Two electrons on a sphere, between two solvable couplings

Two electrons on the surface of a sphere in ℝ³ have H = −½(∇₁² + ∇₂²) + V, with V = 12/r along the chord r, for unit radius. For a radius of 12 bohr the energy is E/144 hartree. E is the lowest level of symmetry ¹P°, whose states are functions of r times z₁ + z₂.

Bounds are rounded outwards (lower ones down, upper ones up), and λ's fraction of the way between the solvable couplings is rounded down. Relative errors come from the printed numbers.

Write the state as f(r) times the free state with orbital momenta 0 and 1. On f, H = 1 + K + V, and means ⟨…⟩ have the weight r(4 − r²) on [0, 2]. Here Krᵏ = ¼k(k + 4) rᵏ − k² rᵏ⁻². With V = λ/r and ε = E − 1, f = Σcₖrᵏ needs k²cₖ = λcₖ₋₁ + [¼(k − 2)(k + 2) − ε]cₖ₋₂, with c₀ = 1.

To end at degree 4 the series needs ε = 8, and then c₁ = λ, c₂ = −2 + (1/4)λ², c₃ = −(35/36)λ + (1/36)λ³, c₄ = 5/8 − (5/36)λ² + (1/576)λ⁴ and c₅ = (19/144)λ − (31/3600)λ³ + (1/14400)λ⁵. The largest zero of c₅, λ² = 62 + √1944, λ ≈ 10.30004, gives the nodeless ground state f ≈ 1 + 10.30r + 24.52r² + 20.34r³ + 5.431r⁴.

To end at degree 5 the series needs ε = 45/4, and then c₁ = λ, c₂ = −45/16 + (1/4)λ², c₃ = −(205/144)λ + (1/36)λ³, c₄ = 1485/1024 − (251/1152)λ² + (1/576)λ⁴, c₅ = (6139/15360)λ − (443/28800)λ³ + (1/14400)λ⁵ and c₆ = −2145/16384 + (51047/1658880)λ² − (1211/2073600)λ⁴ + (1/518400)λ⁶. The largest zero of c₆, λ ≈ 15.37911, gives likewise f ≈ 1 + 15.38r + 56.32r² + 79.15r³ + 47.04r⁴ + 9.940r⁵.

ε(λ) is concave, being a minimum of linear functions, and λ = 12 lies at least 0.33469 of the way from 10.30004 to 15.37911, so ε ≥ 8 + 0.33469 × 13/4 ≥ 9.087. The two exact states, used as trial states, give the tangents 8 + 1.69996 × 0.655393 ≤ 9.115 and 45/4 − 3.37911 × 0.627196 ≤ 9.131, whose slopes are their means of 1/r.

At λ = 12 itself, take ε = 9.02, the best from a scan, and stop at degree 5, working with exact coefficients and rounding only for display:
f ≈ 1 + 12r + 33.745r² + (1039/30)r³ + 13.278r⁴ + 1.1509r⁵
(K + V − 9.02)f ≈ 0.2673r⁴ + 2.567r⁵.
Both are positive, so Barta gives ε ≥ 9.02.
With 9.46 and degree 4:
f ≈ 1 + 12r + 33.635r² + 33.9r³ + 11.845r⁴
(K + V − 9.46)f ≈ −0.5806r³ − 17.29r⁴.
Their signs differ everywhere, so the mean energy is lower and ε ≤ 9.46.

⟨Krᵏ⟩ = 0 and ⟨r⟩ = 16/15 give ⟨r²⟩ = 4/3, ⟨r³⟩ = 64/35, ⟨r⁴⟩ = 8/3, ⟨r⁵⟩ = 256/63, ⟨r⁶⟩ = 32/5, ⟨r⁷⟩ = 1024/99 and ⟨r⁸⟩ = 256/15, and so on. So Barta's unrounded f has ⟨f²⟩ ≈ 47258, mean 9.02 + 0.084162 and variance 0.000571. The series ends at degree 5 with one change of sign at λ ≈ 7.847, where the second level is therefore at least 45/4, and it rises with λ, so Temple subtracts 0.000571/(45/4 − 9.104162).

Against the estimate ε ≈ 9.10405863 from 14 powers:
method | ε | relative error
chord | ≥ 9.087 | 0.19%
series of degree 5 | ≥ 9.02 | 0.92%
Temple | ≥ 9.10389 | 0.0019%
better tangent | ≤ 9.115 | 0.12%
series of degree 4 | ≤ 9.46 | 3.9%
mean of Barta's f | ≤ 9.10417 | 0.0012%
Hence 10.10389 ≤ E ≤ 10.10417.